Two protons and two neutrons in the 0d5/2 shell with a delta force: bounds on the lowest I = 2, T = 0 level

Two protons and two neutrons occupy one j = 5/2 orbit, a finite basis of 12 states, as in the simplest model of ²⁰Ne on a ¹⁶O core. In MeV,
H = −2 n₀ − 2.17 n₁ − 0.46 n₂ − 1.22 n₃ − 0.19 n₄ − 1.9 n₅,
where n_J counts the pairs of angular momentum J = 0, …, 5 (isospin 1 for even J, 0 for odd). The pair energies are those of an attractive contact force whose spin-triplet strength is 2 times its singlet strength, scaled and rounded. Bound E, the lowest of the three levels with total spin I = 2 and isospin T = 0.

Bounds are rounded outwards (lower ones down, upper ones up). Gaps and percentages come from the printed numbers.

⟨H⟩ depends only on the mean n_J ≥ 0, so minimizing it under any conditions that every state obeys bounds E from below. There are 4·3/2 = 6 pairs, so E ≥ 6·(−2.17) = −13.02. Written as a sum over pairs, T² fixes Y = n₀ + n₂ + n₄ at T(T + 1)/2 + 3·4·2/8 = 3. Likewise I² fixes X = 2 n₁ + 6 n₂ + 12 n₃ + 20 n₄ + 30 n₅ at I(I + 1) + 4·2·j(j + 1) = 6 + 70 = 76. These sum rules give −11.84, at n₀ = 3, n₁ = 1/2 and n₅ = 5/2.

The square of the rank-k multipole operator (k = 2, …, 5) can't be negative. Recoupled into pairs, it is G_k = 4 + 2 Σ R_k(J) n_J ≥ 0, with R_k(J) = −6(−1)^J{5/2 5/2 J; 5/2 5/2 k} (a 6j symbol). The isovector one (k ≥ 1) is G′_k = 12 + 2 (Σ_(J even) − 3 Σ_(J odd)) R_k(J) n_J ≥ 0. The SO(5) quasi-spin Casimir gives n₀ = [(4 − v)(14 − v)/4 + t(t + 1)]/6 at seniority v and reduced isospin t. State counting allows (v, t) = (2, 1) and (4, 0), with n₀ = 4/3 and 0, so n₀ ≤ 4/3.

Of these 10 inequalities the minimum violates four. Each step imposes the violated one that raises the bound most.
1. Imposing n₀ ≤ 4/3 gives E ≥ −9.37, at n₀ = 4/3, n₁ = 6/7, n₂ = 5/3 and n₅ = 15/7. In its place, G₃ (which was −1.7) would give −10.88, G₅ (which was −1.3) would give −11.15 and G′₁ (which was −2.1) would give −11.48.
Now all 10 hold. The linear program's multipliers give a certificate, in which no term after the first is negative in this sector. Using Σ n_J = 6,
H = −9833/1050 + (239/280) n₃ + (27/200) n₄ + (83/56) (4/3 − n₀) + (117/70) (Y − 3) + (27/2800) (X − 76) ≥ −9833/1050.
Leaving out one group at a time, the linear program falls to −10.76 without seniority, and can spare the G′_k, the even-rank G_k or the odd-rank G_k.

Trial states in this sector bound E from above. One of greatest G₂, with n_J ≈ 1.20, 0.82, 1.68, 0.19, 0.12, 1.99, gives E ≤ −8.99. The best I = 2, T = 0 vector in 24 determinants (6 ms), with n_J ≈ 1.27, 0.76, 1.60, 0.27, 0.12, 1.97, gives E ≤ −9.02. The best vector's excess of 0.35 MeV over −9.37 comes from the certificate's terms (multiplier times value in the unrounded state), led by (239/280)·0.270 for n₃ (66%), (83/56)·0.0617 for (4/3 − n₀) (26%) and (27/200)·0.124 for n₄ (5%). The other 3% is rounding.

For O of the form a†a†a† (T1) or a†a†a (T2), the three-body terms of O†O + OO† ≥ 0 cancel, which leaves 25 matrix conditions on the n_J, of size ≤ 6. Step 1 violates one, namely T2 at rank 3/2 and isospin 3/2. That one implies 32 n₀ + 131 n₁ + 30 n₂ + 140 n₃ + 73 n₄ − 109 n₅ ≥ 0, where step 1 has −29, and this cut alone gives −9.35. With all 25, a minimum (uncertified) has n_J ≈ 1.33, 0.96, 1.47, 0.00, 0.20, 2.04.
conditions | E ≥ | gap | time
sum rules | −11.84 | 105% | <1 ms
linear program | −9.37 | 13% | <1 ms
+ T1 | −9.37 | 13% | 10 ms
+ T2 | −9.34 | 12% | 30 ms
Gaps to the upper bound are shares of the 2.68 MeV of binding below −6.34, the mean energy of all T = 0 states. So −9.34 ≤ E ≤ −9.02 MeV, with the lower bound from the T2 row, whose own certificate isn't printed.

For 4 nucleons and I = 2, each isospin has its own value of Y, and so its own two lower bounds and upper bound:
T | levels | linear program | + T1, T2 | E ≤
0 | 3 | −9.37 | −9.34 | −9.02
1 | 2 | −7.17 | −7.10 | −6.33
2 | 1 | −2.47 | −2.47 | −2.46
This proves that T = 0 lies lowest, by at least 1.92 MeV.